A donor off centre in a square quantum well in a magnetic field

An electron between hard walls at z = 0 and 1 has H = ½(p + A)² − 1/r, with r measured from z = 0.125 on the axis, and A = 0.25(−y, x), in effective atomic units. In the continuum, enclose E, the lowest level with L_z = −1, measured from ½π² + 0.25.

Bounds are rounded outwards (lower ones down, upper ones up), with the costs Δ rounded down, and θ and the lowest K up. Percentages come from the printed bounds, and the one after “at most” is rounded up.

With ρ the distance in the plane, 1/r ≤ 1/ρ, and dropping the diamagnetic term gives the two-dimensional level n = 3/2, E ≥ −2/9 − 0.5, the last term being B(L_z − 1)/2.

Subband n is sin(nπz). The next six subbands, 2, 3, 4, 5, 6 and 7, cost 3, 8, 15, 24, 35 and 48 times ½π² more than the lowest, or at least Δ = 14.8, 39.4, 74, 118, 172 and 236. Hydrogen's ground state and the diamagnetic inequality give ⟨1/r⟩ ≤ √(2⟨K⟩) for the whole kinetic energy K. The ratio of that bound to K's excess over the threshold falls as K grows. So in the higher subbands it is greatest at their lowest K, about 20, where it's √40/14.8 ≤ θ = 0.43. So 0.57Δ is left after the attraction. Let V(ρ) be the elements of 1/r from the lowest subband, with V₁ the diagonal one. Keeping that subband alone, the planar well of depth V₁ bounds E from above. Completing a square with each higher subband's remaining cost gives the deeper well W = V₁ + ΣV²/(0.57Δ), which bounds it from below. The table shows three of the V. Its W sums five, unrounded, and charges the rest of the variance to the sixth Δ.
ρ | 1/ρ | V₁ | V to 2 | V to 3 | V to 4 | variance of 1/r | W | 1.27/ρ − 0.265 + 0.03125ρ²
0.04 | 25.0 | 3.92 | 2.7 | 1.9 | 1.3 | 15 | 5.02 | 31.5
0.07 | 14.3 | 3.53 | 2.1 | 1.2 | 0.70 | 6.6 | 4.13 | 17.9
0.1 | 10.0 | 3.25 | 1.7 | 0.82 | 0.39 | 3.7 | 3.62 | 12.4
0.2 | 5.00 | 2.60 | 0.94 | 0.25 | 0.060 | 0.95 | 2.71 | 6.09
0.3 | 3.33 | 2.17 | 0.57 | 0.070 | 0.0045 | 0.33 | 2.20 | 3.97
0.6 | 1.67 | 1.40 | 0.17 | −0.015 | 2.6e-4 | 0.029 | 1.41 | 1.86
1 | 1.00 | 0.928 | 0.051 | −0.0098 | 0.0017 | 0.0027 | 0.928 | 1.04
2 | 0.500 | 0.490 | 0.0078 | −0.0020 | 5.0e-4 | 6.6e-5 | 0.490 | 0.495
3 | 0.333 | 0.330 | 0.0024 | −6.5e-4 | 1.8e-4 | 6.3e-6 | 0.330 | 0.440
5 | 0.200 | 0.199 | 5.3e-4 | −1.5e-4 | 4.1e-5 | 3.1e-7 | 0.199 | 0.770
The last column is proved to exceed W, so E ≥ −0.5 + 0.265 − 1.27²/(2·1.5²) ≥ −0.594. The mean squared separation along z is 1·(43/192 − 0.5/π²) ≈ 0.173298, so far out V₁ ≈ 1/ρ − 0.0866/ρ³.

Fine staircases put V₁'s level between −0.491592 and −0.491486, so E ≤ −0.491486. All the V² add up to the variance of 1/r in the lowest subband, so W's sum can stop after a few terms, with the remainder charged to the next Δ:
terms | next Δ | lower | gap/binding | seconds
0 | 14.8 | −0.491961 | 0.097% | 0.4
1 | 39.4 | −0.491951 | 0.095% | 0.4
2 | 74 | −0.491951 | 0.095% | 0.4
3 | 118 | −0.491951 | 0.095% | 0.4
5 | 236 | −0.491951 | 0.095% | 0.4
So one subband misses at most 0.095% of the binding energy, which is taken at the upper bound. The staircases' own error is 23% of the last gap.

The one-subband state has ⟨ρ⟩ ≈ 2.07 and ⟨V₁⟩ ≈ 0.562, and ⟨V²⟩/Δ is 0.0029/14.8 ≈ 2.0e-4 for 2, 1.1e-4/39.4 ≈ 2.8e-6 for 3, 1.4e-5/74 ≈ 1.9e-7 for 4, 4.6e-6/118 ≈ 3.9e-8 for 5 and 9.6e-7/172 ≈ 5.6e-9 for 6 (uncertified).

Scaling the whole geometry, with each E measured from its own subband:
width | θ | lower | upper | gap/binding
0.3 | 0.13 | −0.521954 | −0.521834 | 0.023%
0.6 | 0.26 | −0.510465 | −0.510299 | 0.033%
0.8 | 0.35 | −0.501407 | −0.501141 | 0.053%
1 | 0.43 | −0.491951 | −0.491486 | 0.095%
1.2 | 0.52 | −0.482501 | −0.481653 | 0.18%